A ground-state bootstrap for a spin-½ chain of period two with YIY, XXX, XZ and YY terms

Each cell n ∈ ℤ has two spins ½, with Pauli matrices (Xₙ, Yₙ, Zₙ) and (X′ₙ, Y′ₙ, Z′ₙ), and

H = Σₙ [Y′ₙY′ₙ₊₁ + 0.5 (XₙX′ₙXₙ₊₁ + Y′ₙYₙ₊₁) − X′ₙZₙ₊₁].

Without a trial state, bound ⟨X′ₙZₙ₊₁⟩ and the energy per cell, e, in every translation-invariant ground state.

Bounds are rounded outwards (lower ones down, upper ones up). Widths and percentages come from the printed bounds.

A ground state is stationary and no local operator A can lower its energy, so ⟨[H, A]⟩ = 0 and ⟨A†[H, A]⟩ ≥ 0. For example,

[H, Xₙ] = 2i(−X′ₙ₋₁Yₙ − 0.5Y′ₙ₋₁Zₙ),
[H, Zₙ] = 2i(0.5Y′ₙ₋₁Xₙ − 0.5Xₙ₋₁X′ₙ₋₁Yₙ − 0.5YₙX′ₙXₙ₊₁),
[H, X′ₙ] = 2i(−0.5Z′ₙYₙ₊₁ − Y′ₙ₋₁Z′ₙ − Z′ₙY′ₙ₊₁),
[H, Z′ₙ] = 2i(0.5X′ₙYₙ₊₁ + Y′ₙZₙ₊₁ + Y′ₙ₋₁X′ₙ + X′ₙY′ₙ₊₁ − 0.5XₙY′ₙXₙ₊₁).

A semidefinite program over locally translation-invariant density matrices on five spins (ordered 1, 1′, 2, …) gives only ⟨X′ₙZₙ₊₁⟩ ≥ −1. Each line adds one equation, or the real part of one inequality, rescaled and with its strings translated to the origin. It was picked for its gain and brevity, from up to 12 violated ones tried at that step. Its value at the previous optimum and the program's new bound follow. Any last steps that gained almost nothing are left out.
- A = 2Y′₁ + iZ′₁Z₂: ⟨10X′₁Z₂ − 4Y′₁Y′₂ − 5X₁X′₁X₂⟩ ≥ 8 (was −10.00), and now ⟨X′ₙZₙ₊₁⟩ ≥ 0.176.
- A = 2X₂ + iX′₁Y₂ + iY′₁Z₂: ⟨14X′₁Z₂ − 10Y′₁Y₂ + 12Z′₁X₂ − 4Y′₁Y′₂ − 3X₁X′₁X₂ + 2Z′₁X′₂X₃⟩ ≥ 12 (was 7.19), and now ⟨X′ₙZₙ₊₁⟩ ≥ 0.206.
- A = X₁Y₂: ⟨X′₁Z₂ + 2X₁X′₁X₂ − 2X′₁Y₂Y₃ − Y′₁Z₂Y₃ + X₁Z₂X′₂X₃⟩ = 0 (was −1.34), and now ⟨X′ₙZₙ₊₁⟩ ≥ 0.243.

Starting afresh from ⟨X′ₙZₙ₊₁⟩ ≤ 1:
- A = X₁Y₂: ⟨X′₁Z₂ + 2X₁X′₁X₂ − 2X′₁Y₂Y₃ − Y′₁Z₂Y₃ + X₁Z₂X′₂X₃⟩ = 0 (was 1.00), and now ⟨X′ₙZₙ₊₁⟩ ≤ 0.969.
- A = Y₁Z′₁Z₂: ⟨2Y₁Y′₁ − Z₁Y′₁Y₂ + 2Y₁X′₁Z₂Y′₂ + 2X′₁X₂Z′₂Z₃ + 2Y′₁Y₂X′₂Z₃ + X₁X′₁Z₂Z′₂Z₃ − Y₁Z′₁Y₂X′₂X₃⟩ = 0 (was −1.39), and now ⟨X′ₙZₙ₊₁⟩ ≤ 0.967.
- A = X′₁ + Z₂ − 2iY′₁X₂: ⟨2X′₁Z₂ + 3Y′₁Y₂ + Z′₁X₂ + 2Y′₁Y′₂ + 3X₁X′₁X₂ − 2X₁Z′₁Z₂⟩ ≤ −2 (was 0.86), and now ⟨X′ₙZₙ₊₁⟩ ≤ 0.922.
- A = Z₂ − iY′₁X₂: ⟨2Y′₁Y₂ + 3X₁X′₁X₂ − 2X₁Z′₁Z₂⟩ ≤ −2 (was −1.89), and now ⟨X′ₙZₙ₊₁⟩ ≤ 0.913.

Starting afresh from e ≤ 1.877:
- A = Z′₁ − 2X₂ − 2iX′₁Y₂: ⟨8Y₁Y′₁ − 22X′₁Z₂ + 17Y′₁Y₂ − 16Z′₁X₂ + 20Y′₁Y′₂ + 8Y′₁Y₃ + 9X₁X′₁X₂ − 4X₁Z′₁Z₂⟩ ≤ −20 (was 66.96), and now e ≤ 0.144.
- A = Y′₁ + iX′₁X₂ + 2iZ′₁Z₂: ⟨8Y₁Y′₁ + 12X′₁Z₂ + 4Y′₁Y₂ − 8Z′₁X₂ − 20Y′₁Y′₂ + 8Y′₁Y₃ − 5X₁X′₁X₂⟩ ≥ 8 (was −20.66), and now e ≤ −0.476.
- A = X′₁ + 2Z₂ − 2iY′₁X₂: ⟨4X′₁Z₂ + 9Y′₁Y₂ + 4Z′₁X₂ + 4Y′₁Y′₂ + 12X₁X′₁X₂ − 8X₁Z′₁Z₂⟩ ≤ −8 (was 16.56), and now e ≤ −0.566.

The state may be averaged over complex conjugation and over the Pauli strings that commute with H, which settles many equations. With the remaining ones that fit the window (for single strings A within it), and the inequalities of all A on k adjacent spins, the bounds are as follows. Widths are those of e, relative to the estimate |e| ≈ 1.81645 from the trial state below.

spins | k | equations | ⟨X′ₙZₙ₊₁⟩ | e | width / |e| | time
4 | 1 | 3 | −0.350 to 1 | −2.001 to 0.001 | 110% | 0.1 s
5 | 2 | 15 | 0.340 to 0.880 | −1.8745 to −1.419 | 25% | 0.6 s
6 | 3 | 60 | 0.515 to 0.876 | −1.874 to −1.660 | 12% | 14 s

A matrix-product state of bond dimension 32 has ⟨X′ₙZₙ₊₁⟩ = 0.6194 and proves e ≤ −1.81645. On five spins:

conditions | ⟨X′ₙZₙ₊₁⟩
equations only | −0.966 to 0.966
equations, k = 1 | −0.284 to 0.966
equations, k = 2 | 0.340 to 0.880
e ≤ −1.81645 only | 0.370 to 0.858
equations, k = 2, e ≤ −1.81645 | 0.487 to 0.758

On five spins positivity alone gives e ≥ −1.8770, and commutators raise that to −1.8745, closing about 4% of its gap to −1.81645. Without a trial state, the best bounds are 0.515 ≤ ⟨X′ₙZₙ₊₁⟩ ≤ 0.876 and −1.874 ≤ e ≤ −1.660. They come from the first table's row for six spins. The programs' certificates are not printed.